The three lowest D levels of three bosons on a centre of charge 10, by Lehmann's method

Three identical spinless bosons of unit mass and charge −1 move around a fixed charge Z = 10. In the continuum and in atomic units, H = Σᵢ(pᵢ²/2 − 10/rᵢ) + Σᵢ<ⱼ 1/rᵢⱼ. The sector D has L = 2 and even parity, with multiplets at E₁ ≤ E₂ ≤ …. Enclose E₁, E₂ and E₃.

Bounds and ranges are rounded outwards (lower ends down, upper ends up), with c and η rounded up. Gaps and the last table's ranges come from the printed numbers.

For a large nuclear charge Z, first-order perturbation theory gives:
order as Z → ∞ | configuration | energy | at Z = 10
1 | 1s²3d | −(19/18)Z² + 0.8475Z | −97.08
2 | 1s²4d | −(33/32)Z² + 0.7502Z | −95.62
3 | 1s²5d | −(51/50)Z² + 0.7051Z | −94.95
4 | 1s²6d | −(73/72)Z² + 0.6806Z | −94.58

Lehmann's method needs a proved count of the D levels below some ρ. Bazley's inequality 1/r₁₂ ≥ P(P r₁₂ P)⁻¹P gives solvable Hamiltonians below H, where P projects on pairs from a set of hydrogenic and compact Slater-type orbitals. All omitted orbitals of each l are lowered to the first of them (marked ≥) and feel no repulsion, so the lowest state that uses one is infinitely degenerate, and caps every bound.
orbitals | states | cap (core + omitted orbitals) | E₁ ≥ | E₂ ≥ | E₃ ≥ | E₄ ≥
no repulsion | – | – | −105.556 | −103.125 | −102 | −101.389
1s, 3d–6d | 74 | S + ≥7d at −96.450 | −99.051 | −97.475 | −96.741 | −96.450
1s, 3d–7d + 2 compact | 172 | S + ≥8d at −95.166 | −98.004 | −96.427 | −95.693 | −95.293
1s, 3d–7d + 5 compact | 346 | S + ≥8d at −94.903 | −97.738 | −96.164 | −95.431 | −95.030
1s, 3d–7d + 9 compact | 719 | S + ≥8d at −94.830 | −97.657 | −96.086 | −95.356 | −94.956
1s, 3d–7d + 14 compact | 1454 | S + ≥8d at −94.797 | −97.614 | −96.048 | −95.320 | −94.923
1s, 3d–8d + 25 compact | 5979 | S + ≥9d at −94.600 | −97.560 | −96.001 | −95.278 | −94.884

From above, 500 Gaussians exp(−Σ aᵢⱼ rᵢ·rⱼ) times (uₓ + iu_y)(vₓ + iv_y), with u and v linear in the rᵢ, projected on D, give E₁ ≤ −97.462179, E₂ ≤ −95.90662 and E₃ ≤ −95.18668. E₁ and E₂ are at least 1.4 apart; E₂ and E₃ are at least 0.62 apart; E₃ and E₄ are at least 0.30 apart. So exactly three levels lie below ρ = −94.884.

If (H − x)(H − ρ)/(H + c) is negative on a j-dimensional trial space, with H + c > 0, at least j levels lie between x and ρ. For normalized Ritz vectors ψᵢ with values Uᵢ, the inverse is needed only on Rᵢ = (H − Uᵢ)ψᵢ, and only from above (Goerisch). Split H into kinetic and potential energy, T + V. In this sector H ≥ −97.56, so a dilation gives 0.86T + V ≥ −97.56/0.86. Hence H + c ≥ 0.14(T + 40) for c = 119.1 ≥ 0.14 × 40 + 97.56/0.86. Heat kernels then give a matrix η ≥ ⟨Rᵢ,(T + 40)⁻¹Rⱼ⟩. As (ρ + c)/0.14 ≤ 173, level i loses about 173ηᵢᵢ/(ρ − Uᵢ) while that is well below the spacings. Otherwise a higher vector's loss can drag down the levels beneath it. The proved bounds solve the whole 3×3 problem, in ball arithmetic.
20 Gaussians (0.9 s):
  U₁ = −97.324, ‖R₁‖² = 1730, η₁₁ = 0.121, proved E₁ ≥ −114.5
  U₂ = −95.785, ‖R₂‖² = 1720, η₂₂ = 0.117, proved E₂ ≥ −107.2
  U₃ = −95.076, ‖R₃‖² = 1710, η₃₃ = 0.112, proved E₃ ≥ −103.37
60 Gaussians (2.8 s):
  U₁ = −97.457, ‖R₁‖² = 493, η₁₁ = 0.00524, proved E₁ ≥ −98.120
  U₂ = −95.900, ‖R₂‖² = 494, η₂₂ = 0.00491, proved E₂ ≥ −97.65
  U₃ = −95.180, ‖R₃‖² = 526, η₃₃ = 0.00523, proved E₃ ≥ −96.62
200 Gaussians (19 s):
  U₁ = −97.46211, ‖R₁‖² = 86.2, loss ≈ 173 × 7.62×10⁻⁵/2.58 = 0.0051, proved E₁ ≥ −97.46724
  U₂ = −95.9065, ‖R₂‖² = 91.7, loss ≈ 173 × 8.45×10⁻⁵/1.02 = 0.014, proved E₂ ≥ −95.9210
  U₃ = −95.1866, ‖R₃‖² = 92.6, loss ≈ 173 × 1.05×10⁻⁴/0.303 = 0.060, proved E₃ ≥ −95.2459
500 Gaussians (100 s):
  U₁ = −97.462179, ‖R₁‖² = 14.6, loss ≈ 173 × 9.74×10⁻⁶/2.58 = 6.5×10⁻⁴, proved E₁ ≥ −97.462833
  U₂ = −95.90662, ‖R₂‖² = 18.4, loss ≈ 173 × 1.18×10⁻⁵/1.02 = 0.0020, proved E₂ ≥ −95.90862
  U₃ = −95.18668, ‖R₃‖² = 20.2, loss ≈ 173 × 1.58×10⁻⁵/0.303 = 0.0090, proved E₃ ≥ −95.19567

Lower bounds with 500 Gaussians, and gaps relative to binding energies of about 3.56, 2.00 and 1.28:
method | E₁ | E₂ | E₃
comparison Hamiltonian | −97.560 (2.7%) | −96.001 (4.7%) | −95.278 (7.1%)
Lehmann without the weight 1/(H + c) | −162.5 (1800%) | −113.6 (885%) | −102.79 (594%)
one vector, ρ = the next comparison level | −97.46328 (0.031%) | −95.90980 (0.16%) | −95.19568 (0.70%)
one vector, ρ = the bound just proved for the level above | −97.46322 (0.029%) | −95.90944 (0.14%) | −95.19568 (0.70%)
all three vectors together | −97.462833 (0.018%) | −95.90862 (0.10%) | −95.19567 (0.70%)
For E₁, moving ρ from −96.001 to −94.884 by including the higher vectors narrows the gap by a factor of 1.7.

The D continuum starts at the lowest S level of two bosons, which a separate calculation puts in [−93.90682, −93.90680]. The best enclosures follow, with each binding energy also written as 32/ν². The last two columns are the trial states', and uncertified.
i | Eᵢ | Eᵢ − E₁ | binding | ν | ⟨Σrᵢ⟩ | repulsion
1 | [−97.462833, −97.462179] | 0 | [3.55535, 3.55604] | [2.99979, 3.00009] | 1.62 | 7.714
2 | [−95.90862, −95.90662] | [1.5535, 1.5563] | [1.9998, 2.0019] | [3.9981, 4.0003] | 2.94 | 6.937
3 | [−95.19567, −95.18668] | [2.2665, 2.2762] | [1.2798, 1.2889] | [4.982, 5.001] | 4.62 | 6.577